Thermal magnetization of the spin-½ Ising ferromagnet in a tilted field on the hyperoctagon lattice at T = 5

The infinite hyperoctagon lattice has sites A, B, C and D in each cell (x,y,z). The bonds are A–B, A–C(1,0,0), A–D(0,0,−1), B–C, B–D, C–D(0,1,0) and their translates, where a bare letter means cell 0. Each site has Pauli matrices X, Y, Z, and H is the sum of −ZᵢZⱼ over bonds and −Xᵢ − 2 Zᵢ over sites. Bound ⟨Z₁⟩, where spin 1 is on A, in any equilibrium state at temperature T = 5 that has all of H's symmetries.

Bounds are rounded outwards (lower ones down, upper ones up), unless marked "about". Gaps come from the printed numbers.

In equilibrium no local operator a can lower the free energy, which gives the energy–entropy balance ⟨a†[H,a]⟩/T ≥ ⟨a†a⟩ ln(⟨a†a⟩/⟨aa†⟩). The right side is convex, and so at least its tangent (1 + t)⟨a†a⟩ − c⟨aa†⟩ whenever c ≥ eᵗ.

Number the nearby sites 2 = B, 3 = C(1,0,0), 4 = D(0,0,−1), 5 = C, 6 = D. Then [H, X₁] = −2iY₁Z₂ − 2iY₁Z₃ − 2iY₁Z₄ − 4iY₁ and [H, Z₁] = 2iY₁, and so on. Symmetry, with complex conjugation, reduces the averages needed below to m₁ = ⟨Z₁⟩, m₂ = ⟨Z₁Z₂⟩, m₃ = ⟨X₁⟩, m₄ = ⟨X₁Z₂⟩, m₅ = ⟨Z₁Z₂Z₃⟩ and m₆ = ⟨Z₂Z₃⟩. Each inequality is scaled to whole numbers.

For a lower bound:
a = X₂ + iY₂ − Z₁X₂ − iZ₁Y₂ has ⟨a†a⟩ = 4 − 8m₁ + 4m₂, ⟨aa†⟩ = 4 − 4m₂ and ⟨a†[H,a]⟩ = −8 + 8m₂ + 8m₃ − 8m₄ − 16m₅ + 16m₆, and with t = 1/4, c = 9/7 gives −51 + 350m₁ − 299m₂ + 56m₃ − 56m₄ − 112m₅ + 112m₆ ≥ 0.
a = X₂ + iY₂ + Z₂ − iZ₁Y₂ has ⟨a†a⟩ = 4 − 4m₁ + 2m₂ + 2m₃ − 2m₄, ⟨aa†⟩ = 4 − 2m₂ − 2m₃ + 2m₄ and ⟨a†[H,a]⟩ = −2m₁ + 10m₂ + 4m₃ − 10m₄ − 8m₅ + 8m₆, and with t = 1/2, c = 5/3 gives 10 + 84m₁ − 65m₂ − 83m₃ + 65m₄ − 24m₅ + 24m₆ ≥ 0.
a = X₂ + iY₂ − Z₁X₂ − iZ₁Y₂, again, with t = 1/2, c = 5/3 gives −7 + 90m₁ − 83m₂ + 12m₃ − 12m₄ − 24m₅ + 24m₆ ≥ 0.
a = X₂ + iY₂ + Z₁X₂ + iZ₁Y₂ has ⟨a†a⟩ = 4 − 4m₂, ⟨aa†⟩ = 4 + 8m₁ + 4m₂ and ⟨a†[H,a]⟩ = −24 − 16m₁ + 40m₂ + 8m₃ + 16m₅ − 16m₆, and with t = −1, c = 3/8 gives −33 − 2m₁ + 95m₂ + 16m₃ + 32m₅ − 32m₆ ≥ 0.
Stationarity, ⟨[H, Y₂]⟩ = 0, gives m₁ − 2m₃ − 3m₄ = 0.
Added with weights 6, 15, 25, 51, 109, these make −2014 + 5617m₁ + m₂ − 11m₃ + 12m₄ ≥ 0. As no m exceeds 1 in size, m₁ ≥ 1990/5617, about 0.354.

For an upper bound:
a = X₂ − iY₂ has ⟨a†a⟩ = 2 + 2m₁, ⟨aa†⟩ = 2 − 2m₁ and ⟨a†[H,a]⟩ = 8 + 20m₁ + 12m₂ + 2m₃, and with t = 2, c = 15/2 gives 53 − 85m₁ + 12m₂ + 2m₃ ≥ 0.
a = X₂ − iY₂ + Z₁X₂ − iZ₁Y₂ has ⟨a†a⟩ = 4 + 8m₁ + 4m₂, ⟨aa†⟩ = 4 − 4m₂ and ⟨a†[H,a]⟩ = 24 + 64m₁ + 40m₂ + 8m₃ + 8m₄ + 16m₅ + 16m₆, and with t = 2, c = 15/2 gives 57 − 28m₁ − 85m₂ + 4m₃ + 4m₄ + 8m₅ + 8m₆ ≥ 0.
Added with weights 7, 1, these make 428 − 623m₁ − m₂ + 18m₃ + 4m₄ + 8m₅ + 8m₆ ≥ 0. As no m exceeds 1 in size, m₁ ≤ 467/623, about 0.750.

Imposing this for every a on k connected sites, at 12 equally spaced t up to ±1.375, with stationarity and positive density matrices on k + 1 sites, is a semidefinite program. Gaps are relative to the last interval's midpoint, 0.620.
k | shapes of k sites | unknown averages | m₁ ≥ | m₁ ≤ | gap | time
1 | 1 | 6 | −0.180 | 0.822 | 162% | 0.07 s
2 | 1 | 20 | 0.466 | 0.700 | 38% | 0.2 s
3 | 1 | 128 | 0.549 | 0.690 | 23% | 3 s

At k = 3, the range is [−0.680, 0.980] without the balance inequalities, [0.537, 0.980] with only the negative t, [0.304, 0.690] with only the positive t, and [0.525, 0.816] with four t up to ±1.125. Leaving out stationarity gives [0.541, 0.693]. At other temperatures, with the t spaced to suit, it is [0.112, 0.120] at T = 20, [0.247, 0.284] at T = 10, [0.893, 0.980] at T = 5/2 and [0.976, 0.980] at T = 5/4.